Raising a lower bound a few operators at a time: 6 electrons in 5 orbitals of the cyanomethyl anion

The cyanomethyl anion (C₂H₂N⁻, SMILES N#C[CH2-], with its heavy atoms numbered from the left). Its heavy atoms lie in the xy plane. Bond lengths in Å: N–C2 1.18; C2–C3 1.35. We keep 6 electrons in 5 localized RHF/cc-pVDZ orbitals, and freeze the other 16. Filled in the mean field: 1 = sp(N), 2 = πz(N–C2), 3 = π(N–C2). Empty: 4 = πz*(N–C2), 5 = π*(N–C2–C3).

Let a_p and b_p remove an up and a down electron from orbital p, and E_pq = a_p†a_q + b_p†b_q. Then H = Σ h_pq E_pq + ½ Σ (pq|rs) (E_pq E_rs − δ_qr E_ps) is defined by these rounded integrals, with h_pq = h_qp and (pq|rs) = (qp|rs) = (rs|pq). Any others are set to zero. That can drop small repulsion integrals, apart from their mean field, which we add to h. With that and the rounding, this H is only a model of the active space. Energies are in millihartree.
h11 = −2989, h22 = −2563, h33 = −2683, h44 = −2184, h55 = −1857, h13 = −2, h15 = 3, h24 = −432, h35 = −384
(11|11) = 743, (11|22) = 467, (11|33) = 518, (11|44) = 490, (11|55) = 410, (22|22) = 515, (22|33) = 483, (22|44) = 519, (22|55) = 445, (33|33) = 552, (33|44) = 489, (33|55) = 470, (44|44) = 558, (44|55) = 480, (55|55) = 507
(12|12) = 39, (13|13) = 53, (14|14) = 56, (15|15) = 38, (23|23) = 22, (24|24) = 148, (25|25) = 12, (34|34) = 15, (35|35) = 117, (45|45) = 19
(11|15) = −3, (11|24) = 162, (11|35) = 150, (22|24) = 32, (22|35) = 28, (33|24) = 63, (33|35) = 70, (44|24) = 16, (44|35) = 19, (55|15) = 3, (55|24) = −22, (55|35) = −22
(12|14) = 43, (13|15) = 42, (23|34) = 7, (23|45) = 17, (24|35) = 105, (25|34) = 13, (25|45) = −4

E₀ is the lowest energy of this finite-basis H for 6 electrons with total spin 0. ⟨H⟩ is linear in the moments γ_pq = ⟨E_pq⟩ and Γ(pq|rs) = ⟨E_pq E_rs⟩ − δ_qr γ_ps, the spin-free one- and two-electron reduced density matrices (RDMs). As H is real, we can take the state to be real, with γ_pq = γ_qp and Γ(pq|rs) = Γ(rs|pq) = Γ(qp|sr). Minimizing ⟨H⟩ over all values of the moments that meet a chosen set of necessary conditions is a semidefinite program, and gives a lower bound (the variational 2-RDM method, or bootstrap).

Our operators are the excitations E_pq, the triplet excitations M_pq = √6 b_p†a_q, the singlet pairs S_pq = b_q a_p + b_p a_q, the triplet pairs T_pq = √6 a_q a_p, the hole pairs S† and T†, and c_p = √2 a_p and c†. The square roots only clear fractions. Averaging a state over all directions of its spin leaves γ and Γ unchanged, so we always do so, for trial states too. Then γ and Γ determine the averages of our operators' products. Normal ordering gives
⟨E_pq†E_rs⟩ = δ_pr γ_qs + Γ(qp|rs)
⟨M_pq†M_rs⟩ = 3δ_pr γ_qs − Γ(qp|rs) − 2Γ(qs|rp)
⟨S_pq†S_rs⟩ = Γ(pr|qs) + Γ(ps|qr)
⟨T_pq†T_rs⟩ = Γ(pr|qs) − Γ(ps|qr)
For holes, add 2δ_pq w_rs + 2δ_rs w_pq − δ_ps w_rq − δ_rq w_ps to each Γ(pq|rs), where w = δ − γ.

The N-representability conditions that we impose are:
- Sum rules, two for the number of electrons and one for the total spin: Σ γ_pp = 6, Σ_r Γ(pq|rr) = 5γ_pq and Σ_r Γ(pr|rq) = −γ_pq.
- Box bounds: 0 ≤ γ_pp ≤ 2, 0 ≤ Γ(pp|qq) ≤ 4, and any other γ is within ±1 and Γ within ±2.
- ⟨A†A⟩ ≥ 0 for each single operator A above.
- The square O†O has ⟨O†O⟩ ≥ 0 for every real combination O of the operators in a chosen basis, so that their moment matrix ⟨A†B⟩ is positive semidefinite. It has a block for each type of operator, and the constant 1 counts as type E. Complete blocks give the P (S, T), Q (S†, T†) and G (E, M) conditions.

This H is small enough to diagonalize, so we do that first. To make a trial state, we take the main kets of the exact lowest state, and optimize and round their amplitudes. This trial state, which we don't normalize, gives an upper bound. In its kets, pq creates the singlet pair a_p†b_q† + a_q†b_p†, and pp creates a_p†b_p†.
ψ = 200|11 22 33⟩ − 26|11 33 44⟩ − 18|11 22 55⟩ − 11|11 24 35⟩ − 7|22 33 44⟩ − 6|11 22 35⟩ + 5|11 44 55⟩ + 4|11 23 45⟩ − 4|22 33 55⟩ − 3|11 22 44⟩ − 2|11 24 55⟩
Its energy is U ≈ −9075.693, and its correlation energy, counted from its first ket, is 60. The orbitals hold 2.00, 1.95, 1.96, 0.05 and 0.04 electrons. By the gap we mean U minus the lower bound, and by a gain or loss a rise or fall of the lower bound. We also solve with complete blocks beforehand, and use that bound and E₀ to judge our progress and decide when to stop.

We start with the operators that come nearest to annihilating ψ, those whose ⟨A†A⟩ in ψ is under 0.1 times its average over all states with this number and spin:
Block E: all but the constant, E11, E22, E33, E41, E42, E43, E51, E52 and E53
Block M: all but M21, M41, M42, M43, M51, M52 and M53
Block S: all but S11, S12, S13, S22, S23 and S33
Block S†: all but S44†, S45† and S55†
Block T: all but T12, T13 and T23
Block T†: all but T25†, T34† and T45†
Block c: c4, c5
Block c†: c1†, c2†, c3†
The bound is then −10260.

At each step we look for single operators or small groups that would rule out the current minimizer, and shortlist them, mainly by cheap estimates that use ψ. We try each candidate by solving again, and keep the one that raises the bound most per operator. Those that we show or work through are picked afterwards: the winner, and a sample that favours large gains and violations. Choices are made before rounding, and ties or very near ties are broken arbitrarily. Gains, losses and computed bounds follow from the rounded gaps, so a very small gain or loss shows as zero. Moments, matrix entries, weights and other diagnostics are each rounded from unrounded values, so they can disagree in the last digits, or show as zero when small. Numbers are computed in floating point unless they are called proved. Proved bounds are rounded outwards, and the windows between them come from the printed numbers, as do percentages. By the minimizer we mean the optimal moments, taken near their analytic centre if they aren't unique.

The dual solution is a certificate: it writes ⟨H⟩ as the bound plus nonnegative terms, such as weighted squares. A term's slack is its value in ψ, so the slacks add up to the gap and show where the bound, or ψ, falls short. In a tight certificate, an operator's square can therefore have a large weight only if the operator nearly annihilates ψ. A certificate's split into squares isn't unique, so squares that we quote in different places can come from different splits.

Step 1. The gap is 1184. We try 24 candidates, and show 11.
Slack in each block or other part of the certificate, leaving out any that rounds to zero: box bounds 1132, single operators 15, E 23, M 4, S 2, S† 5, T 2, T† 1.
Terms with most slack, taking at most one from each block: 210(2 + Γ(24|35)) has 367; 148(2 + Γ(24|24)) has 259; 117(2 + Γ(35|35)) has 213.
(a) The minimizer has Γ(25|25) = −2 (0.00 in ψ; coefficient 12 in ⟨H⟩, counting every term with this moment), γ22 = 2, γ55 = 0, Γ(22|55) = 0 and Γ(25|52) = 0. For O = M25 − 0.6 M52,
⟨O†O⟩ = [3γ55 − 2Γ(22|55) − Γ(25|52)] + 0.36[3γ22 − 2Γ(22|55) − Γ(25|52)] + 3.6Γ(25|25) = 0.00 + 2.16 − 7.20 = −5.04, against 2.1 in ψ.
Adding M52 would constrain Γ(24|35), Γ(25|34) and Γ(25|25), whose box-bound terms have slack 367 + 54 + 24 = 445. It gains 213.
(b) The minimizer has Γ(24|24) = −2 (−0.25 in ψ; coefficient 148 in ⟨H⟩), γ44 = 0 and Γ(24|42) = 0. For O = E24 + 0.6 E42,
⟨O†O⟩ = [γ44 + Γ(24|42)] + 0.36[γ22 + Γ(24|42)] + 1.2Γ(24|24) = 0.00 + 0.72 − 2.40 = −1.68, against 0.47 in ψ.
Adding E42 would constrain Γ(24|35) and Γ(24|24), whose box-bound terms have slack 367 + 259 = 626. It gains 627.
(c) The minimizer has Γ(25|34) = −2 (0.07 in ψ; coefficient 26 in ⟨H⟩) and Γ(24|35) = −2 (−0.25 in ψ; coefficient 210 in ⟨H⟩). For A = S23† and B = S45†,
⟨A†A⟩ = 2 − γ22 − γ33 + Γ(22|33) + Γ(23|32) = 0
⟨A†B⟩ = Γ(24|35) + Γ(25|34) = −4, ⟨B†B⟩ = 2 − γ44 − γ55 + Γ(44|55) + Γ(45|54) = 2
So O = A + 0.8B has ⟨O†O⟩ = −5.1, against 1.0 in ψ.
Adding S45† would constrain Γ(24|35) and Γ(25|34), whose box-bound terms have slack 367 + 54 = 421. It gains 103.
Gains from other candidates: E51 → 73; E53 → 572; M42 → 346; M43 → 236; M53 → 295; S11, S22 and S33 → 713; S23 → 103; S44† → 409.
We keep E42, which moves an electron from πz(N–C2) to πz*(N–C2).

Step 2. The gap is 557. We try 31 candidates, and show 11.
Terms with most slack: 117(2 + Γ(35|35)) has 213; 56(2 + Γ(14|14)) has 108; 38(2 + Γ(15|15)) has 75.
(a) The minimizer has Γ(34|34) = −2 (−0.03 in ψ; coefficient 15 in ⟨H⟩), Γ(33|33) = 1.80 and Γ(44|44) = 0.00. For O = S44 + 0.6 S33,
⟨O†O⟩ = 2Γ(44|44) + 0.72Γ(33|33) + 2.4Γ(34|34) = 0.00 + 1.30 − 4.80 = −3.50, against 1.4 in ψ.
Adding S33 would constrain Γ(35|35) and Γ(34|34), whose box-bound terms have slack 213 + 30 = 243. It gains 230.
(b) The minimizer has Γ(25|25) = −2 (0.00 in ψ; coefficient 12 in ⟨H⟩) and Γ(15|15) = −2 (−0.04 in ψ; coefficient 38 in ⟨H⟩). For A = S11†, B = S22† and C = S55†,
⟨A†A⟩ = 4 − 4γ11 + 2Γ(11|11) = 0.00
⟨A†B⟩ = 2Γ(12|12) = 0.00, ⟨B†B⟩ = 4 − 4γ22 + 2Γ(22|22) = 0.00
⟨A†C⟩ = 2Γ(15|15) = −4, ⟨B†C⟩ = 2Γ(25|25) = −4, ⟨C†C⟩ = 4 − 4γ55 + 2Γ(55|55) = 3.59
So O = A + B + C has ⟨O†O⟩ = −12, against 3.8 in ψ.
Adding S55† would constrain Γ(35|35), Γ(15|15) and Γ(25|25), whose box-bound terms have slack 213 + 75 + 24 = 312. It gains 300.
(c) The minimizer has Γ(15|15) = −2 (−0.04 in ψ; coefficient 38 in ⟨H⟩). For A = M15 and B = M51,
⟨A†A⟩ = 3γ55 − 2Γ(11|55) − Γ(15|51) = 0.00
⟨A†B⟩ = −3Γ(15|15) = 6, ⟨B†B⟩ = 3γ11 − 2Γ(11|55) − Γ(15|51) = 5.69
So O = A − 0.6B has ⟨O†O⟩ = −5.2, against 2.0 in ψ.
Adding M51 would constrain Γ(15|15), whose box-bound term has slack 75. It gains 74.
Gains from other candidates: E52 → 74; E53 → 239; M41 → 108; M43 → 99; M53 → 257; S11 → 174; S22 → 27; S44† → 143.
We keep S55†, which puts a singlet pair into π*(N–C2–C3).

Step 3. The gap is 256.8. We try 27 candidates, and show 10.
(a) The minimizer has Γ(34|34) = −2 (−0.03 in ψ; coefficient 15 in ⟨H⟩), γ33 = 1.83, γ44 = 0.03, Γ(33|44) = 0.05 and Γ(34|43) = −0.03. For O = M34 − 0.6 M43,
⟨O†O⟩ = [3γ44 − 2Γ(33|44) − Γ(34|43)] + 0.36[3γ33 − 2Γ(33|44) − Γ(34|43)] + 3.6Γ(34|34) = 0.02 + 1.95 − 7.20 = −5.23, against 2.0 in ψ.
Adding M43 would constrain Γ(25|34) and Γ(34|34), whose box-bound terms have slack 54 + 30 = 84. It gains 94.6.
(b) The minimizer has Γ(14|14) = −2 (−0.07 in ψ; coefficient 56 in ⟨H⟩), γ11 = 2.00, Γ(11|11) = 2.00 and Γ(44|44) = 0.00. For O = S11† + 0.6 S44†,
⟨O†O⟩ = [4 − 4γ11 + 2Γ(11|11)] + 0.36[4 − 4γ44 + 2Γ(44|44)] + 2.4Γ(14|14) = 0.00 + 1.40 − 4.80 = −3.40, against 1.2 in ψ.
Adding S44† would constrain Γ(14|14) and Γ(34|34), whose box-bound terms have slack 108 + 30 = 138. It gains 143.3.
(c) For O = S44 + 0.6 S11,
⟨O†O⟩ = 2Γ(44|44) + 0.72Γ(11|11) + 2.4Γ(14|14) = 0.00 + 1.44 − 4.80 = −3.36, against 1.3 in ψ.
Adding S11 would constrain Γ(14|14), whose box-bound term has slack 108. It gains 102.5.
Gains from other candidates: E41 → 103.8; E53 → 42.5; M41 → 107.0; M52 → 60.6; S11 and S33 → 133.0; S33 → 30.0; T45† → 24.6.
We keep S44†, which puts a singlet pair into πz*(N–C2). To see why S22† and S44† go together, note that S22†|11 33 44⟩ = S44†|11 22 33⟩. These kets have amplitudes −26 and 200 in ψ, so they cancel in S22† + 0.13 S44†. Its square averages to 0.00082 in ψ, against 0.067 for S22† alone. The new certificate has S44† in the square of S11† + 0.76 S22† + 0.27 S33† + 0.13 S44† + …, with weight 108, and its cross terms with S44† supply all of the coefficient 56 of Γ(14|14) in ⟨H⟩.

In tables, O combines the new operators, and perhaps some already in the basis, so that its square has a negative average at the minimizer.

Step 4. The gap is 113.5. We try 25 candidates, and show 6.
Slack by part: box bounds 54, E 38, M 4, S 1, S† 16, T† 1.
The off-diagonal moments that lower the minimizer's energy most, relative to ψ, are Γ(11|35) = −0.39 (−0.10 in ψ; coefficient 300 in ⟨H⟩), Γ(24|35) = −0.65 (−0.25 in ψ; coefficient 210 in ⟨H⟩), Γ(25|34) = −2 (0.07 in ψ; coefficient 26 in ⟨H⟩) and Γ(35|35) = −0.49 (−0.18 in ψ; coefficient 117 in ⟨H⟩).
The minimizer has Γ(25|34) = −2 (0.07 in ψ; coefficient 26 in ⟨H⟩), γ22 = 1.98, γ55 = 0.19, Γ(22|44) = 0.01, Γ(24|35) = −0.65, Γ(24|42) = 0.00, Γ(33|55) = 0.05 and Γ(35|53) = 0.05. For O = M35 − 0.6 M42,
⟨O†O⟩ = [3γ55 − 2Γ(33|55) − Γ(35|53)] + 0.36[3γ22 − 2Γ(22|44) − Γ(24|42)] + 1.2[Γ(24|35) + 2Γ(25|34)] = 0.42 + 2.13 − 5.58 = −3.03, against 2.0 in ψ.
Adding M42 would constrain Γ(25|34), whose box-bound term has slack 54. It gains 46.1.
Other candidates:
add | O | ⟨O†O⟩ | in ψ | gain
E33 | E35 + 0.3 E42 + 0.1 E33 | −0.040 | 0.10 | 4.3
E43 | E25 + 0.6 E43 | −1.8 | 0.77 | 49.6
M43 | M25 − 0.5 M43 | −1.9 | 1.0 | 66.8
M53 | M24 − 0.6 M53 | −3.6 | 2.1 | 57.0
S23 | S45 + 0.7 S23 | −2.8 | 0.71 | 60.0
We keep M43, which moves an electron from π(N–C2) to πz*(N–C2) and flips its spin. Note that M25|11 24 35⟩ = −M43|11 22 33⟩ and M25|11 23 45⟩ = M43|11 22 33⟩. In ψ, |11 24 35⟩, |11 23 45⟩ and |11 22 33⟩ have amplitudes −11, 4 and 200, so they cancel in M25 − 0.075 M43. Its square averages to 0.0030 in ψ, against 0.036 for M25 alone. The new certificate has M43 in the square of M25 + 0.15 M23 − 0.15 M43 + 0.05 M45 + …, with weight 89, and its cross terms with M43 supply all of the coefficient 26 of Γ(25|34) in ⟨H⟩.

If a square averages to −v at the minimizer, forcing it up to zero should raise the bound by about kv²/2, where k is its stiffness. A new operator often gains more than that, since it allows other squares too. One extra solve gives the stiffness of every square: 1/k = gᵀ(∇²Φ)⁻¹g, where g is the gradient of that average with respect to the independent moments, and Φ = −μ Σ log det is the interior-point solver's barrier, summed over the blocks and scalar inequalities, at the central path's point with μ = gap/200. These estimates can be a poor guide, so we leave them out at steps where box bounds account for much of the gap, and out of a step's table, or its set of worked examples, if that has an estimate far above the gap.

Step 5. The gap is 46.7. We try 24 candidates, and show 9.
Slack by part: E 23.8, M 9.6, S 0.8, S† 12.4, T† 0.1.
(a) The minimizer has Γ(24|35) = −0.49 (−0.25 in ψ; coefficient 210 in ⟨H⟩), γ22 = 1.95, γ33 = 1.88, γ44 = 0.048, Γ(24|24) = −0.29, Γ(24|42) = 0.005, Γ(24|53) = 0.08 and Γ(35|53) = 0.00. For O = E24 + 0.2 E53 + 0.1 E42,
⟨O†O⟩ = [γ44 + Γ(24|42)] + 0.04[γ33 + Γ(35|53)] + 0.01[γ22 + Γ(24|42)] + 0.4Γ(24|35) + 0.2Γ(24|24) + 0.04Γ(24|53) = 0.053 + 0.075 + 0.020 − 0.196 − 0.058 + 0.003 = −0.103, against 0.015 in ψ.
Adding E53 would give the enlarged matrix the lowest eigenvalue −0.17, whose eigenvector's square has stiffness 1600, which suggests a gain of 23. It gains 31.7.
(b) The minimizer has Γ(24|24) = −0.290 (−0.25 in ψ; coefficient 148 in ⟨H⟩), Γ(44|44) = 0.026 (0.036 in ψ) and Γ(22|22) = 1.94. For O = S44 + 0.15 S22,
⟨O†O⟩ = 2Γ(44|44) + 0.045Γ(22|22) + 0.6Γ(24|24) = 0.052 + 0.087 − 0.174 = −0.035, against 0.0079 in ψ.
Adding S22 would give eigenvalue −0.038 and stiffness 530, so we expect 0.4. It gains 1.1.
(c) The minimizer has γ55 = 0.13 (0.04 in ψ). For A = T25† and B = T34†,
⟨A†A⟩ = 6 − 3γ22 − 3γ55 + Γ(22|55) − Γ(25|52) = 0.066
⟨A†B⟩ = Γ(23|54) − Γ(24|53) = −0.148, ⟨B†B⟩ = 6 − 3γ33 − 3γ44 + Γ(33|44) − Γ(34|43) = 0.291
So O = A + 0.5B has ⟨O†O⟩ = −0.0093, against 0.056 in ψ.
Adding T25† and T34† would give eigenvalue −0.0078 and stiffness 1100, so we expect less than 0.1. They gain 0.2, and separately they gain 0.0 and 0.0.
Gains from other candidates: the constant → 2.9; M42 → 1.6; M52 → 0.7; S33 → 0.1; S45† → 0.5; T45† → 0.1.
We keep E53, which moves an electron from π(N–C2) to π*(N–C2–C3). Note that E24|11 24 35⟩ = 2 E53|11 22 33⟩ and E24|11 23 45⟩ = −E53|11 22 33⟩. In ψ, |11 24 35⟩, |11 23 45⟩ and |11 22 33⟩ have amplitudes −11, 4 and 200, so they cancel in E24 + 0.13 E53. Its square averages to 0.034 in ψ, against 0.066 for E24 alone. The new certificate has E53 in the square of E24 + 0.95 E35 − 0.32 E55 + 0.23 E53 + …, with weight 167, and its cross terms with E53 supply 76 of the coefficient 210 of Γ(24|35) in ⟨H⟩.

Step 6. The gap is 15.04. We try 25 candidates, and show 8.
add | lowest eigenvector of the enlarged matrix | eigenvalue −v | eigenvector's square in ψ | k | kv²/2 | gain
1 | 0.8 E35 + 0.5 E24 − 0.2 E44 + 0.2 + … | −0.044 | 0.028 | 1400 | 1.4 | 3.07
E43 | 0.9 E25 + 0.2 E45 + 0.2 E34 + 0.2 E43 + … | −0.052 | 0.074 | 370 | 0.50 | 1.43
M42 | 0.7 M24 + 0.6 M35 − 0.2 M33 − 0.2 M42 + … | −0.14 | 0.087 | 110 | 1.1 | 3.38
M42, M53 | 0.7 M24 + 0.6 M35 − 0.2 M53 − 0.2 M42 + … | −0.33 | 0.14 | 29 | 1.6 | 4.40
M52 | M34 − 0.1 M52 + 0.1 M25 − 0.04 M43 + … | −0.059 | 0.030 | 650 | 1.1 | 1.99
S22 | S44 + 0.2 S22 − 0.1 S35 + … | −0.069 | 0.0082 | 670 | 1.6 | 1.78
S23 | 0.9 S45 + 0.3 S23 + 0.2 S25 + 0.1 S34 | −0.084 | 0.068 | 230 | 0.81 | 2.08
S45† | 0.9 S23† + 0.3 S45† − 0.1 S25† − 0.1 S34† + … | −0.13 | 0.059 | 210 | 1.8 | 4.45
We keep S45†, which puts a singlet pair into πz*(N–C2) and π*(N–C2–C3). Note that S23†|11 24 35⟩ = S45†|11 22 33⟩ and S23†|11 23 45⟩ = −2 S45†|11 22 33⟩. In ψ, |11 24 35⟩, |11 23 45⟩ and |11 22 33⟩ have amplitudes −11, 4 and 200, so they cancel in S23† + 0.095 S45†. Its square averages to 0.00080 in ψ, against 0.019 for S23† alone. The new certificate has S45† in the square of S23† − 0.26 S25† + 0.13 S45† + …, with weight 99, and its cross terms with S45† supply all of the coefficient 26 of Γ(25|34) in ⟨H⟩.

Step 7. The gap is 10.59. We try 29 candidates, and show 10.
Slack by part: E 3.6, M 2.9, S 0.6, S† 3.2, T† 0.3.
Terms with most slack: the square of E24 + 0.91 E35 + 0.27 E42 − 0.25 E55 + … with weight 179 has 2.3; the square of M35 − 0.62 M33 + 0.4 M55 + 0.36 M44 + … with weight 26 has 2.0.
add | eigenvector | −v | in ψ | k | kv²/2 | gain
1 | 0.7 E35 + 0.6 E24 + 0.2 E42 + 0.3 + … | −0.10 | 0.066 | 780 | 3.9 | 6.29
E11 | 0.7 E35 + 0.6 E24 + 0.2 E42 + 0.2 E11 + … | −0.11 | 0.083 | 590 | 3.6 | 6.32
E22 | 0.7 E35 + 0.6 E24 + 0.2 E42 + 0.2 E22 + … | −0.11 | 0.087 | 540 | 3.3 | 6.24
E33 | 0.7 E35 + 0.6 E24 + 0.2 E42 + 0.2 E33 + … | −0.11 | 0.085 | 540 | 3.3 | 6.29
E43 | 0.9 E25 − 0.3 E45 − 0.2 E23 − 0.08 E43 + … | −0.0076 | 0.0046 | 5700 | 0.16 | 0.37
E52 | 0.8 E34 + 0.5 E32 + 0.3 E54 − 0.08 E52 + … | −0.0072 | 0.0050 | 7700 | 0.20 | 0.30
M52 | 0.8 M34 + 0.4 M25 + 0.4 M32 − 0.1 M52 + … | −0.0081 | 0.019 | 1400 | 0.05 | 0.06
M53 | 0.6 M55 − 0.4 M33 + 0.4 M24 + 0.2 M53 + … | −0.022 | 0.13 | 1100 | 0.27 | 0.37
T25†, T34†, T45† | 0.8 T23† + 0.5 T34† + 0.3 T25† + 0.1 T45† + … | −0.012 | 0.016 | 2000 | 0.14 | 0.26
T45† | T23† + 0.08 T45† + … | −0.0068 | 0.0073 | 2000 | 0.05 | 0.07
We keep E11, which counts the electrons in sp(N). The new certificate has E11 in the square of E35 + 0.4 E24 + 0.18 E42 + 0.03 E11 + …, with weight 211.

Step 8. The gap is 4.27. We try 22 candidates, and show 6.
add | eigenvector | −v | in ψ | k | kv²/2 | gain
E41 | 0.8 E14 − 0.6 E12 + 0.1 E21 + 0.03 E41 + … | −0.0014 | 0.00068 | 34000 | 0.03 | 0.01
E52 | 0.6 E32 + 0.5 E54 − 0.4 E25 − 0.04 E52 + … | −0.0026 | 0.0022 | 37000 | 0.13 | 0.16
M42, M53 | 0.7 M35 + 0.7 M24 − 0.1 M33 − 0.1 M42 + … | −0.027 | 0.0064 | 760 | 0.28 | 0.37
S11, S22, S33 | 0.7 S44 + 0.7 S55 + 0.1 S22 − 0.1 S24 + … | −0.040 | 0.0042 | 630 | 0.50 | 0.52
S22, S33 | 0.7 S44 + 0.7 S55 + 0.1 S22 − 0.1 S24 + … | −0.032 | 0.0092 | 610 | 0.31 | 0.33
T25†, T34†, T45† | 0.8 T34† + 0.6 T25† + 0.1 T23† − 0.04 T14† + … | −0.0025 | 0.0073 | 7400 | 0.02 | 0.02
We keep M42 and M53. Note that M35|11 22 55⟩ = −M53|11 22 33⟩. These kets have amplitudes −18 and 200 in ψ, so they cancel in M35 − 0.09 M53. Its square averages to 0.0045 in ψ, against 0.053 for M35 alone. The new certificate has M53 in the square of M35 + 0.31 M44 + 0.26 M24 − 0.1 M53 + …, with weight 27.

Step 9. The gap is 3.90. We try 17 candidates, and show 8.
Slack by part: E 1.81, M 0.88, S† 0.82, T† 0.39.
Terms with most slack: the square of E24 + 0.79 E35 + 0.24 E42 − 0.23 E55 + … with weight 227 has 1.0; the square of M45 + 0.59 M23 − 0.41 M54 − 0.16 M32 + … with weight 17 has 0.8.
add | eigenvector | −v | in ψ | k | kv²/2 | gain
E43 | 0.6 E25 − 0.5 E34 − 0.5 E45 − 0.05 E43 + … | −0.0043 | 0.0027 | 6800 | 0.06 | 0.09
E43, E52 | 0.6 E25 − 0.6 E34 − 0.3 E54 − 0.3 E45 + … | −0.0070 | 0.0025 | 5800 | 0.14 | 0.32
E52 | 0.6 E34 − 0.5 E25 + 0.5 E32 − 0.05 E52 + … | −0.0045 | 0.0034 | 13000 | 0.13 | 0.30
M51 | 0.9 M15 − 0.4 M13 − 0.1 M55 − 0.02 M51 + … | −0.0019 | 0.0024 | 2600 | <0.01 | 0.00
M52 | 0.7 M25 + 0.7 M34 + 0.2 M54 − 0.08 M52 + … | −0.018 | 0.010 | 1000 | 0.16 | 0.17
S11, S22, S33 | 0.7 S55 + 0.7 S44 + 0.1 S22 − 0.1 S24 + … | −0.056 | 0.0040 | 690 | 1.1 | 1.00
S22 | 0.8 S44 + 0.5 S55 − 0.2 S35 + 0.1 S22 + … | −0.025 | 0.021 | 1000 | 0.31 | 0.36
S22, S33 | 0.7 S55 + 0.7 S44 + 0.1 S22 − 0.1 S24 + … | −0.048 | 0.0090 | 670 | 0.77 | 0.74
We keep S22 and S33.

Step 10. The gap is 3.16. We try 15 candidates, and show 7.
(a) The minimizer has Γ(24|24) = −0.262 (−0.252 in ψ; coefficient 148 in ⟨H⟩), Γ(14|14) = −0.082 (−0.067 in ψ; coefficient 56 in ⟨H⟩), Γ(11|11) = 1.99, Γ(12|12) = 0.01, Γ(22|22) = 1.92 and Γ(44|44) = 0.0359. For O = S44 + 0.14 S22 + 0.04 S11,
⟨O†O⟩ = 2Γ(44|44) + 0.0392Γ(22|22) + 0.0032Γ(11|11) + 0.56Γ(24|24) + 0.16Γ(14|14) + 0.0224Γ(12|12) = 0.0718 + 0.0753 + 0.0064 − 0.1467 − 0.0131 + 0.0002 = −0.0061, against 0.0027 in ψ.
Adding S11 would give eigenvalue −0.010 and stiffness 11000, so we expect 0.55. It gains 0.26.
(b) The minimizer has Γ(23|54) = −0.050 (−0.040 in ψ; coefficient 34 in ⟨H⟩). For A = E45, B = E23 and C = E43,
⟨A†A⟩ = γ55 + Γ(45|54) = 0.0452
⟨A†B⟩ = Γ(23|54) = −0.0503, ⟨B†B⟩ = γ33 + Γ(23|32) = 0.0563
⟨A†C⟩ = γ35 + Γ(34|45) = −0.061, ⟨B†C⟩ = Γ(23|34) = −0.024, ⟨C†C⟩ = γ33 + Γ(34|43) = 1.90
So O = A + 0.9B + 0.04C has ⟨O†O⟩ = −0.0033, against 0.0022 in ψ.
Adding E43 would give eigenvalue −0.0025 and stiffness 25000, so we expect 0.08. It gains 0.14.
Gains from other candidates: the constant → 0.26; E22 → 0.24; E52 → 0.22; M21 and M41 → 0.00; T25†, T34† and T45† → 0.04.
We keep S11, which takes a singlet pair from sp(N).

Step 11. The gap is 2.897. We try 13 candidates, and show 7.
Terms with most slack: the square of E24 + 0.75 E35 + 0.24 E42 − 0.23 E55 + … with weight 235 has 1.0.
add | eigenvector | −v | in ψ | k | kv²/2 | gain
1 | 0.7 E35 + 0.5 E24 + 0.2 E11 − 0.4 + … | −0.00060 | 0.0022 | 890000 | 0.16 | 0.227
E22 | 0.9 E35 + 0.3 E24 − 0.2 E44 − 0.2 E22 + … | −0.0011 | 0.0027 | 120000 | 0.073 | 0.199
E33 | 0.9 E24 − 0.3 E55 + 0.2 E35 − 0.2 E33 + … | −0.00069 | 0.0029 | 170000 | 0.040 | 0.085
E43 | 0.6 E25 − 0.6 E45 − 0.5 E23 − 0.05 E43 + … | −0.0037 | 0.0012 | 15000 | 0.10 | 0.196
E52 | 0.7 E34 + 0.5 E32 + 0.5 E54 − 0.05 E52 + … | −0.0040 | 0.0016 | 22000 | 0.18 | 0.242
M51 | 0.8 M15 − 0.4 M13 + 0.3 M24 − 0.02 M51 + … | −0.00022 | 0.0021 | 3400 | <0.001 | 0.001
T25†, T34†, T45† | 0.7 T34† + 0.6 T25† + 0.3 T23† + 0.07 T12† + … | −0.0010 | 0.0072 | 5400 | 0.003 | 0.004
We keep E52, which moves an electron from πz(N–C2) to π*(N–C2–C3). The new certificate has E52 in the square of E34 + 0.74 E32 + 0.66 E54 − 0.05 E52 + …, with weight 47, and its cross terms with E52 supply −3.3 of the coefficient −8 of Γ(25|54) in ⟨H⟩.

Step 12. The gap is 2.655. We try 13 candidates, and show 6.
Slack by part: E 1.61, M 0.25, S 0.08, S† 0.41, T† 0.31.
add | eigenvector | −v | in ψ | k | kv²/2 | gain
E22 | 0.9 E35 − 0.3 E44 + 0.3 E11 − 0.2 E22 + … | −0.0019 | 0.0027 | 99000 | 0.18 | 0.274
E22, E33 | 0.5 E35 + 0.5 E33 + 0.4 E55 − 0.4 E44 + … | −0.0064 | 0.0020 | 6500 | 0.13 | 0.463
E33 | 0.8 E24 − 0.4 E55 − 0.3 E33 + 0.2 E11 + … | −0.00066 | 0.0029 | 89000 | 0.019 | 0.043
E43 | 0.6 E45 + 0.5 E23 − 0.5 E25 + 0.04 E43 + … | −0.0021 | 0.0012 | 31000 | 0.068 | 0.131
E51 | 0.9 E15 − 0.4 E13 + 0.08 E31 + 0.022 E51 + … | −0.00080 | 0.00062 | 53000 | 0.017 | 0.037
M51 | 0.9 M15 − 0.4 M13 − 0.08 M31 − 0.022 M51 + … | −0.0024 | 0.0018 | 6200 | 0.018 | 0.021
We keep E22, which counts the electrons in πz(N–C2). The sum E22 + E44 counts the electrons in πz(N–C2) and πz*(N–C2) together, and that number fluctuates much less than its parts: its variance is 0.0055 in ψ, against 0.082 for E22 alone. The new certificate has E22 in the square of E35 + 0.54 E24 + 0.21 E42 − 0.16 E44 − 0.12 E22 + …, with weight 245.

With 14 operators added, the bound is −9078.074 and the gap is 2.381. We stop here, because little is left to gain in this way.

To judge what completing one block would gain, we can add up kv²/2 over the negative eigenvectors that it would have at the last minimizer:
block | lowest eigenvalue | Σ kv²/2 | gain
E | −0.0052 | 0.14 | 0.237
M | −0.0033 | 0.041 | 0.048
S | −0.0000012 | 0 | 0.000
T | 0.0018 | 0 | 0.000
T† | −0.00011 | <0.001 | 0.001
Completing every block, which gives all of P, Q and G, would leave a gap of 2.100. Adding the T1 and T2 conditions as well, ⟨O†O + OO†⟩ ≥ 0 for every cubic O, would leave 0.754.

To see which of the first 11 choices still matter, we take each out of the final basis in turn:
operators | gain when added | loss if removed now
E42 | 627 | 52.1
S55† | 300 | 5.06
S44† | 143.3 | 9.17
M43 | 66.8 | 0.043
E53 | 31.7 | 39.3
S45† | 4.45 | 0.000
E11 | 6.32 | 0.405
M42, M53 | 0.37 | 1.16
S22, S33 | 0.74 | 1.05
S11 | 0.26 | 0.260
E52 | 0.242 | 0.317

Every eigenstate is also stationary, with ⟨[H, E_pq]⟩ = 0, which is linear in the same moments.
This is what the most violated of these conditions would have gained at step 5, where the gap was 46.7 and our choice gained 31.7:
condition | value at the minimizer | gain
⟨[H, E15]⟩ = 0 | 1.0 | 0.0
⟨[H, E24]⟩ = 0 | 94 | 1.8
⟨[H, E35]⟩ = 0 | 47 | 0.6
Imposing them for all p and q gains 1.9 at that step, 0.006 with the final basis, and 0.000 with complete blocks.

The sum-of-squares certificate for the conditions that we chose, rounded to rational numbers and verified in exact arithmetic, proves E₀ ≥ −9078.074. These are some of its main squares:
weight | operator | slack
296 | S11† + 0.07 S24† + 0.07 S35† + 0.04 S33† + … | 0.14
262 | E24 + 0.46 E35 − 0.21 E55 + 0.2 E42 + … | 0.92
189 | E35 − 0.18 E44 + 0.14 E11 + 0.14 E42 + … | 0.40
165 | M55 + 0.99 M44 + 0.96 M33 + 0.96 M22 + … | 0.03
42 | E45 + 0.82 E23 + 0.58 E25 − 0.54 E32 + … | 0.07
24 | M24 + 0.77 M35 − 0.18 M22 − 0.17 M33 + … | 0.07
Since S11† puts an electron into the nearly full sp(N), it nearly annihilates ψ, and its square averages to only 0.0062 there.

With the trial state, we have proved −9078.074 ≤ E₀ ≤ −9075.692, a window of 2.382, or 4.0% of ψ's correlation energy. Our earlier diagonalization gave E₀ ≈ −9076.114, so the lower bound is off by 1.960 and the upper by 0.422.